Casimir bounds for Ni₁₁ as an 11-site fragment of the honeycomb lattice

All 11 sites are Ni²⁺ (s = 1). H = Σ J Sᵢ·Sⱼ over 11 bonds (model values, cm⁻¹):
J = 20 on 1–2, 1–4, 2–5, 3–4, 4–6, 5–7, 6–7, 7–8, 8–9, 8–10, 9–11
Bound E₀, the lowest of its 177,147 energies, by splitting H into solvable pieces.

Bounds, including those in the coupled state's steps, are rounded outwards (lower ones down, upper ones up). Gaps, the slack and its shares come from the printed numbers.

If H is a sum of pieces, E₀ is at least the sum of their lowest eigenvalues. S(A) sums the spins on the sites A, so S(A)² = Σ s(s+1) + 2Σ Sᵢ·Sⱼ. Two such spins of sizes a and b, coupled to c (written a ⊗ b → c), have S(A)·S(B) = [c(c+1) − a(a+1) − b(b+1)]/2.

Minimizing each bond, E₀ ≥ −11×20×1×(1 + 1) = −440. That would need S₄·S(1,3,6) = −3×2 = −6, below its minimum −4.

A star is a site with some of its neighbours. A linear program shares the couplings among stars:
  20 S₄·S(1,3,6) ≥ −20×1×(3 + 1) = −80
  20 S₇·S(5,6,8) ≥ −20×1×(3 + 1) = −80
  20 S₂·S(1,5) ≥ −20×1×(2 + 1) = −60
  20 S₉·S(8,11) ≥ −20×1×(2 + 1) = −60
  20 S₈·S₁₀ ≥ −20×1×(1 + 1) = −40
So E₀ ≥ −80 − 80 − 60 − 60 − 40 = −320.

Any state's mean energy bounds E₀ from above. A collinear state with 2, 4, 7, 9, 10 down satisfies every bond and gives −11×20 = −220. In a coupled state Sᵢ acts as gᵢS(A) (projection theorem), with g = 1 at first. Joining A to B adds the energy K times the product S(A)·S(B), where K = Σ J gᵢgⱼ over the bonds between them:
  Align S(1,3,6) to 3: g = 1/3.
  Align S(7,10) to 2: g = 1/2.
  Align S(8,11) to 2: g = 1/2.
  S(8,11) with S₉, 2 ⊗ 1 → 1: product (2 − 6 − 2)/2 = −3, K = 2×20×(1/2) = 20, energy −60; g scales by (6 − 3)/2 = 3/2 and −1/2.
  S(1,3,6) with S₄, 3 ⊗ 1 → 2: product (6 − 12 − 2)/2 = −4, K = 3×20×(1/3) = 20, energy −80; g scales by (12 − 4)/6 = 4/3 and −1/3.
  S(1,3,4,6) with S₅, 2 ⊗ 1 → 3: product (12 − 6 − 2)/2 = 2, K = 0, energy 0; g scales by (6 + 2)/12 = 2/3 and 1/3.
  S(1,3,4,5,6) with S₂, 3 ⊗ 1 → 2: product (6 − 12 − 2)/2 = −4, K = 20×(8/27) + 20×(1/3) = 340/27, energy −1360/27; g scales by (12 − 4)/6 = 4/3 and −1/3.
  S(1…6) with S(8,9,11), 2 ⊗ 1 → 3: product (12 − 6 − 2)/2 = 2, K = 0, energy 0; g scales by (6 + 2)/12 = 2/3 and 1/3.
  S(1…6,8,9,11) with S(7,10), 3 ⊗ 2 → 1: product (2 − 12 − 6)/2 = −8, K = 20×(8/27)×(1/2) + 20×(64/243)×(1/2) + 2×20×(1/4)×(1/2) = 2575/243, energy < −84.77.
So E₀ ≤ −60 − 80 − 1360/27 − 84.77 < −275.14, with S = 1.

method | certified E₀ | relative gap to −295.92
11 bonds | ≥ −440.00 | 49%
+ 17 stars | ≥ −320.00 | 8.1%
+ mixtures of S(A)², S(B)², S(A)·S(B) on pairs, ≤ 6 connected sites, stars or bicliques (0.7 s) | ≥ −320.00 | 8.1%
SDP, ⟨O†O⟩ ≥ 0 for O linear in the spins (55 moments, <0.1 s) | ≥ −440.01 | 49%
SDP, O quadratic (1595 moments, 2 s) | ≥ −298.52 | 0.88%
collinear | ≤ −220.00 | 26%
coupled | ≤ −275.14 | 7.0%
matrix-product state (80 multiplets kept, S = 1, 0.8 s) | ≤ −295.92 | 0

Uncertified ⟨Sᵢ·Sⱼ⟩ in the matrix-product state (coupled state in brackets): −1.449 (−1.185) on 1–2, −1.217 (−1.333) on 1–4, −1.413 (−1.333) on 2–5, −1.406 (−1.333) on 3–4, −1.235 (−1.333) on 4–6, −1.299 (−1.185) on 5–7, −1.351 (−1.053) on 6–7, −1.028 (−1.000) on 7–8, −1.091 (−1.500) on 8–9, −1.568 (−1.000) on 8–10, −1.740 (−1.500) on 9–11. The last split's slack, −295.92 + 320 = 24.08, divides among its pieces by how far their means in that state (from unrounded correlations) exceed their minima:
piece | mean | minimum | share
20 S₈·S₁₀ | −31.4 | −40 | 36%
20 S₇·S(5,6,8) | −73.6 | −80 | 27%
20 S₉·S(8,11) | −56.6 | −60 | 14%
20 S₄·S(1,3,6) | −77.2 | −80 | 12%
20 S₂·S(1,5) | −57.2 | −60 | 12%
Rounding makes the shares total 101%.